Charge transfer with three strictly correlated electrons on 6 sites of a triangular lattice

A finite lattice model has three electrons, at most one per site. Along two unit vectors at 60°, the sites are A (1,0), B (0,1), C (1,1), D (0,2), E (1,2), F (0,3):

   A
  B C
   D E
    F

The screened pair energy 100 exp(−r/5)/r is rounded to w = 82, 41, 34, 22 at squared distances r² = 1, 3, 4, 7. For 0 ≤ x ≤ 0.9 the mean occupations are ρ = A 0.2, B 0.65, C 1 − x, D 0.45, E 0.1 + x, F 0.6. A plan is a mixture of configurations (lists of occupied sites) with these means, and V(x) is the least mean repulsion of any plan.

The pair energies are
   B  C  D  E  F
A 82 82 41 34 22
B    82 82 41 34
C       82 82 41
D          82 82
E             82

Lower bounds. For a potential u on the sites, let c be the least of repulsion minus summed u over the 20 configurations. Averaging over a plan gives V(x) ≥ c + Σ u_i ρ_i(x), a line of slope u_E − u_C. Each u below is optimal at the stated x, and a configuration that attains c is in brackets.
1. At x = 0, u = (0, 41, 89, 89, 41, 0) has c = 205 − 178 = 27 (ACD) and Σuρ = 159.8 − 48x, so V ≥ 186.8 − 48x.
2. At x = 0.9, u = (0, 48, 89, 137, 130, 89) has c = 157 − 267 = −110 (ADE) and Σuρ = 248.25 + 41x, so V ≥ 138.25 + 41x.
3. Lines 1 and 2 cross at x ≈ 0.55, where u = (0, 48, 89, 96, 89, 48) has c = 157 − 185 = −28 (ADE) and Σuρ = 201.1, so V ≥ 173.1.
4. Lines 1 and 3 cross at x ≈ 0.29, where u = (0, 48, 89, 96, 48, 7) has c = 157 − 144 = 13 (ADE) and Σuρ = 172.4 − 41x, so V ≥ 185.4 − 41x.

Upper bounds. At both ends, and wherever the highest line changes, a plan attains it:
x = 0: 0.55 BCF + 0.2 ACD + 0.1 BCD + 0.1 CDE + 0.05 CDF costs 0.55·157 + 0.2·205 + 0.1·246 + 0.1·246 + 0.05·205 = 186.8.
Lines 1 and 4, x = 1.4/7 = 0.2: 0.55 BCF + 0.2 ADE + 0.1 BCD + 0.1 CDE + 0.05 CDF costs 0.55·157 + 0.2·157 + 0.1·246 + 0.1·246 + 0.05·205 = 177.2.
Lines 4 and 3, x = 12.3/41 = 0.3: 0.55 BCF + 0.2 ADE + 0.1 BDE + 0.1 CDE + 0.05 CDF costs 0.55·157 + 0.2·157 + 0.1·205 + 0.1·246 + 0.05·205 = 173.1.
Lines 3 and 2, x = 34.85/41 = 0.85: 0.55 BEF + 0.2 ADE + 0.1 BDE + 0.1 CDE + 0.05 CDF costs 0.55·157 + 0.2·157 + 0.1·205 + 0.1·246 + 0.05·205 = 173.1.
x = 0.9: 0.55 BEF + 0.2 ADE + 0.1 BDE + 0.1 CDE + 0.05 DEF costs 0.55·157 + 0.2·157 + 0.1·205 + 0.1·246 + 0.05·246 = 175.15.
Mixing neighbouring plans attains it in between, so V is exact throughout. Its greatest sag below its end-to-end chord is 9.82, and relative to that the largest gap was 127% with 2 lines and 6.1% with 3.

At a kink two potentials are optimal, so their difference stops a combination of counts n from fluctuating:
x | slope | in every optimal plan
0.2 | −48 → −41 | n(AC) = 1
0.3 | −41 → 0 | n(EF) = 1
0.85 | 0 → 41 | n(DEF) = 2
For any bias b between −41 and 0, V(x) − bx is least at x = 0.3.